Ground-state bootstrap of a pair of quartic oscillators

On the whole of ℝ², with ħ = 1, H = ½(p_x² + p_y²) + V and
  V = 0.5(x² + y²) + 0.1(x⁴ + y⁴) + x²y².
Bound the ground energy E₀ on both sides.

Bounds, including derived ones, are rounded outwards (lower ones down, upper ones up). Widths, growth factors and percentages come from the printed numbers, and keep two significant digits.

Expanded, V = 0.1x⁴ + x²y² + 0.1y⁴ + 0.5x² + 0.5y². The ground state is invariant under y → −y, x → −x and (x, y) → (y, x). The partial derivatives of V are
  V_x = 0.4x³ + 2xy² + x
  V_y = 2x²y + 0.4y³ + y
Stationarity, ⟨[H, O]⟩ = 0, gives
  O = xp_x: ⟨p_x²⟩ = 0.4⟨x⁴⟩ + 2⟨x²y²⟩ + ⟨x²⟩
So E₀ = ⟨ε⟩, with ε = 0.3x⁴ + 3x²y² + 0.3y⁴ + x² + y².

Every state has ⟨O†O⟩ ≥ 0, and the ground state also has ⟨O†[H, O]⟩ ≥ 0, as O cannot lower its energy. For O = ∂_x + W, with a polynomial W, these are ⟨P⟩ ≥ 0 and ⟨N⟩ ≥ 0, where
  P = xV_x + W² − W_x, N = ½V_xx − 2WV_x + 0.5|∇W|², and likewise in the other variables.

From below:
  O = ∂_x + 1.2x: P₁ = 0.4x⁴ + 2x²y² + 2.44x² − 1.2
  O = ∂_y + 1.2y: P₂ = 2x²y² + 0.4y⁴ + 2.44y² − 1.2
  ε − 0.5P₁ − 0.5P₂ = 0.1x⁴ + x²y² + 0.1y⁴ − 0.22x² − 0.22y² + 1.2
This equals 1.07 + 0.804x²y² + vᵀGv, where the positive pivots of G's Gaussian elimination show that it is a sum of squares:
  v = (y², x², 1), G = [0.1, 0.098, −0.11; 0.098, 0.1, −0.11; −0.11, −0.11, 0.13], pivots ≈ 0.10, 0.0040, 0.0078
Hence E₀ ≥ 1.07.

From above:
  O = ∂_x + 1.7x: N₃ = −1.36x⁴ − 6.8x²y² − 2.8x² + y² + 1.945
  O = ∂_y + 1.7y: N₄ = −6.8x²y² − 1.36y⁴ + x² − 2.8y² + 1.945
  −ε − 0.34N₃ − 0.34N₄ = 0.1624x⁴ + 1.624x²y² + 0.1624y⁴ − 0.388x² − 0.388y² − 1.3226
This equals −1.57 + 1.3x²y² + vᵀGv:
  v = (y², x², 1), G = [0.1624, 0.162, −0.194; 0.162, 0.1624, −0.194; −0.194, −0.194, 0.2474], pivots ≈ 0.16, 8.0×10⁻⁴, 0.015
Hence E₀ ≤ 1.57.

From below:
  O = ∂_x + 1.16x + 0.088x³ + 0.448xy²: P₅ = 0.007744x⁶ + 0.078848x⁴y² + 0.200704x²y⁴ + 0.60416x⁴ + 3.03936x²y² + 2.0816x² − 0.448y² − 1.16
  O = ∂_x + 1.16x + 0.088x³ + 0.447xy²: N₆ = −0.0704x⁶ − 0.7096x⁴y² − 1.788x²y⁴ − 1.069152x⁴ − 5.016374x²y² + 0.0999045y⁴ − 1.41376x² + 1.51852y² + 1.1728
  O = ∂_y + 1.16y + 0.448x²y + 0.088y³: P₇ = 0.200704x⁴y² + 0.078848x²y⁴ + 0.007744y⁶ + 3.03936x²y² + 0.60416y⁴ − 0.448x² + 2.0816y² − 1.16
  O = ∂_y + 1.16y + 0.447x²y + 0.088y³: N₈ = −1.788x⁴y² − 0.7096x²y⁴ − 0.0704y⁶ + 0.0999045x⁴ − 5.016374x²y² − 1.069152y⁴ + 1.51852x² − 1.41376y² + 1.1728
  ε − 0.607P₅ − 0.0688N₆ − 0.607P₇ − 0.0688N₈ = 0.000142912x⁶ + 0.002146816x⁴y² + 0.002146816x²y⁴ + 0.000142912y⁶ − 0.000040892x⁴ + 0.0004700224x²y² − 0.000040892y⁴ + 0.001197312x² + 0.001197312y² + 1.24686272
This equals 1.24686272 + Σ vᵀGv:
  v = (xy², x³, x), G = [0.002346816, 0.000073408, 0.0001350112; 0.000073408, 0.000142912, −0.000020446; 0.0001350112, −0.000020446, 0.001197312], pivots ≈ 0.0023, 1.4×10⁻⁴, 0.0012
  v = (y³, x²y, y), G = [0.000142912, −0.0001, −0.000020446; −0.0001, 0.002, 0.0001; −0.000020446, 0.0001, 0.001197312], pivots ≈ 1.4×10⁻⁴, 0.0019, 0.0012
Hence E₀ ≥ 1.24686272.

Give weight 1 to x and y and weight 2 to each momentum. Both conditions, for all O up to a total weight, and stationarity, for products of two such O, form a semidefinite program in the moments. Its least and greatest ⟨H⟩ bound E₀, and its duals are checked exactly. The width between the bounds is relative to the zero-point energy, E₀ − min V ≈ 1.25.

constraints | free moments | lower | upper | width | seconds
⟨V⟩ with position moments only | 3 | 0 | none | — | 0.02
weight 2, without ⟨O†[H, O]⟩ ≥ 0 | 3 | 1.08 | none | — | 0.02
weight 2 (8 operators) | 3 | 1.08 | 1.56 | 0.38 | 0.05
weight 3 (16 operators) | 6 | 1.25064 | 1.265 | 0.011 | 0.09
weight 4 (30 operators) | 10 | 1.2515903 | 1.25173 | 1.1×10⁻⁴ | 0.1
weight 5 (50 operators) | 15 | 1.25159525 | 1.25159537 | 9.6×10⁻⁸ | 0.2

Trial states give E₀ ≤ 1.2591 (Hartree product) and E₀ ≤ 1.25159528 (44 oscillator states a variable). The bootstrap's upper bound passes the first at weight 4.

With constraints left out at weight 4, each bound's distance from the opposite end of the best interval, [1.25159525, 1.25159528], grows by the factor in brackets:

restriction | lower | upper
momenta appear in no product | 1.2484 (×640) | 1.56 (×2300)
no product of two momenta | 1.251565 (×6.1) | 1.25175 (×1.1)
no O above weight 2 mixes variables | 1.2447 (×1400) | 1.279 (×200)
⟨O†O⟩ only without momenta | 1.07 (×36000) | 1.278 (×200)
⟨O†O⟩ only to weight 3 | 1.25069 (×180) | 1.2545 (×22)

The same constraints bound other means. The further columns are uncertified.

mean of | certified at weight 4 | a loose optimum at weight 2, without ⟨O†[H, O]⟩ ≥ 0 | Hartree product state
x² | [0.35177, 0.35206] | 0.4311 | 0.35
x²y² | [0.10964, 0.10992] | 0 within 10⁻⁴ | 0.12
x⁴ | [0.36398, 0.36430] | 0.3718 | 0.35
p_x² | [0.71704, 0.71723] | 0.58 | 0.72

The loose optimum has ⟨x⁴⟩/⟨x²⟩² = 2.00, while the true ratio is in [2.936, 2.945]. The variance of x is at least 0.351, so the dipole sum rule makes its polarizability at least 4 × 0.351² ≥ 0.492. A Gaussian with variances 0.34 and 0.34 gives E₀ ≤ 1.26026, above the best upper bound by 0.69% of the zero-point energy.